Comparing four minima of two electrons on charges 1/2, 3/4 and 1/2

Two electrons move in the continuum around fixed charges 3/4, 1/2 and 1/2. In atomic units Ĥ has their kinetic energy and all Coulomb energies, including C/R among the centres. E(R) is the lowest level of the symmetry named:
(a) X(1), X(2) and X(3) lie on a line in that order, with spacing R, with charges (1/2, 3/4, 1/2): ¹Σg⁺ (totally symmetric) of D∞h
(b) X(1), X(2) and X(3) lie on a line in that order, with spacing R, with charges (3/4, 1/2, 1/2): ¹Σ⁺ (totally symmetric) of C∞v
(c) X(1) and X(3) are each a distance R from X(2), at an angle of 90°, with charges (1/2, 3/4, 1/2): ¹A₁ of C2v
(d) X(1), X(2) and X(3) form an equilateral triangle of side R, with charges (3/4, 1/2, 1/2): ¹A₁ of C2v
How do their minima over R compare?

Bounds are rounded outwards (lower ones down, upper ones up). Differences between minima and their percentages come from the printed bounds.

At sizes chosen from an uncertified scan of each curve, correlated Gaussians give upper bounds. Lower bounds come from Bazley's projection of the repulsion, or from Temple's inequality weighted by the inverse kinetic energy, with Bazley's bound on the next level of the same symmetry. Near each minimum:

curve | C | enclosures of E at sizes R
(a) | 2·(3/8)/1 + (1/4)/2 = 0.875 | [−0.621335466, −0.621334611] at 1.646, [−0.62133743, −0.62133639] at 1.65, [−0.621335705, −0.621334820] at 1.655
(b) | (1/4)/1 + (3/8)/1 + (3/8)/2 = 0.8125 | [−0.60255461, −0.60254754] at 1.541, [−0.60256539, −0.60255900] at 1.55, [−0.60255315, −0.60254647] at 1.565
(c) | 2·(3/8)/1 + (1/4)/1.414 ≈ 0.927 | [−0.63839746, −0.63839523] at 1.662, [−0.63840206, −0.63839974] at 1.67, [−0.63839799, −0.63839547] at 1.676
(d) | (1/4)/1 + 2·(3/8)/1 = 1 | [−0.64236446, −0.64236193] at 1.764, [−0.64236874, −0.64236622] at 1.77, [−0.64236382, −0.64236141] at 1.779

Scaling lengths by R turns R²Ĥ into a kinetic energy plus R times a fixed potential, so R²E is concave and lies above its chords. The chords through those sizes bound the minimum, and chords through further ones, which are not listed, show that E is higher in the rest of the range given. Where that range is open at one end or both, bounds without the electrons' repulsion cover what remains.

curve | sizes solved | range | R at the minimum | minimum | above (d)
(a) | 16 | all R | 1.646 to 1.655 | [−0.6213382, −0.62133639] | [0.02102802, 0.02103441] (±0.015%)
(b) | 15 | all R | 1.541 to 1.565 | [−0.6025739, −0.60255900] | [0.03979232, 0.03981180] (±0.024%)
(c) | 14 | all R | 1.662 to 1.676 | [−0.6384039, −0.63839974] | [0.00396232, 0.00397106] (±0.11%)
(d) | 14 | all R | 1.764 to 1.779 | [−0.6423708, −0.64236622] | —

The minima are ordered (d) < (c) < (a) < (b). At R = 1.77, (d) is at least 0.00396232 below each of the others anywhere in its range. Nothing is proved about other shapes.